Sum-rule bounds on the Van Vleck susceptibility of cyanogen bromide

Cyanogen bromide, BrCN, is linear, in the order Br–C–N along z. It has Br–C = 1.79 Å and C–N = 1.16 Å. Ĥ is the Coulomb Hamiltonian of 10 electrons (38 more are frozen) in 10 orbitals: 12σ² 4π⁴ 5π⁴ of Hartree–Fock (RHF) in aug-cc-pVDZ, and the 5 virtual combinations spanning their coupled response to a magnetic field along x. Its rounded integrals define a finite-basis problem, not the continuum one. Energies are in Eh, with totals counted from E(RHF) = −2664.680 Eh. The Fock levels are 12σ −0.581 (83% on N), 4π −0.558 (41% on Br), 5π −0.449 (56% on Br), v₁ 0.232, v₂ 0.334, v₃ 0.399, v₄ 0.597 and v₅ 0.784. Percentages are uncertified weights of orbitals on atoms and, below, of vectors in excitations i → a of the RHF determinant (only the largest are listed).

ψ is the lowest of 4936 ¹A₁ states (in C₂v). An excited state n, at ω above it, has strength s = |⟨n|L_x|ψ⟩|², with the electrons' angular momentum taken about the centre of nuclear charge. Bound ξ_xx = ½Σs/ω in atomic units, from the sums m_k = Σsωᵏ, which are expectation values in ψ, and a sharp floor under ω. Bounds are rounded outwards. Widths are taken from the printed bounds; other table entries, intermediate steps and diagnostics use unrounded values.

L_x takes ψ into 4836 excited ¹B₂ states, as 30% 12σ → v₂, 19% 5π → v₄ and 16% 4π → v₄. The lowest (87% 5π → v₁) has ω ≥ Δ = 0.430. Both ψ and Δ come from an untimed diagonalization, and are then verified. The sums are m₀ = 43.4750, m₁ = 36.1321, m₂ = 31.6511 and m₃ = 28.9258. Putting every ω at Δ gives Unsöld's ξ_xx ≤ ½m₀/Δ = 21.738/0.430 ≈ 50.6. The mean is a₁ = m₁/m₀ = 0.83110, so by convexity ξ_xx ≥ 21.738/0.83110 ≈ 26.1. With the variance b₁² = m₂/m₀ − a₁² ≈ 0.03730, the worst case is a 2×2 matrix with elements a₁, b₁ and a* that has one level at Δ. That needs a* = 0.430 + 0.03730/(0.83110 − 0.430) ≈ 0.5230, so ξ_xx ≤ 21.738/(0.83110 − 0.03730/0.5230) ≈ 28.7. From m₃ the true element is a₂ ≈ 0.7849, and 21.738/(0.83110 − 0.03730/0.7849) ≈ 27.74 is a lower bound again. In general the sums through m_2k fix k Lanczos steps, and ξ_xx = ½m₀/(a₁ − b₁²/(a₂ − b₂²/…)). As the derivatives of 1/ω alternate in sign, this is too low when cut off after a_k (Gauss), and too high when closed by the a* that puts a pole at Δ (Radau):
k | a_k | b_k | a* | ξ_xx ≥ | ≤ | width/middle
1 | 0.8311 | 0.1931 | 0.5230 | 26.1 | 28.7 | 9.5%
2 | 0.7849 | 0.2484 | 0.6656 | 27.74 | 27.97 | 0.83%
3 | 1.505 | 0.7429 | 1.087 | 27.834 | 27.887 | 0.19%
4 | 1.767 | 0.7565 | 1.272 | 27.860 | 27.874 | 0.050%
5 | 1.945 | 0.7029 | 1.164 | 27.8678 | 27.8706 | 0.010%

The 5 steps take 130 ms. At k = 2, Gauss puts the rounded strengths 19.15 at 0.613 and 24.32 at 1.002, and Radau 4.30 at 0.430, 25.94 at 0.770 and 13.23 at 1.082. The uncertified spectrum's main lines are 6.35 at 0.561 (90% 12σ → v₂), 6.70 at 0.785 (50% 5π → v₄) and 12.1 at 0.974 (38% 5π → v₅). Radau's pole at Δ gives 18% of its bound, but the real level only 5.8% of ξ_xx. The upper side has 44% of the unrounded slack.

For comparison, coupled Hartree–Fock with all electrons and all of aug-cc-pVDZ gives ξ_xx = 35.3 (uncertified).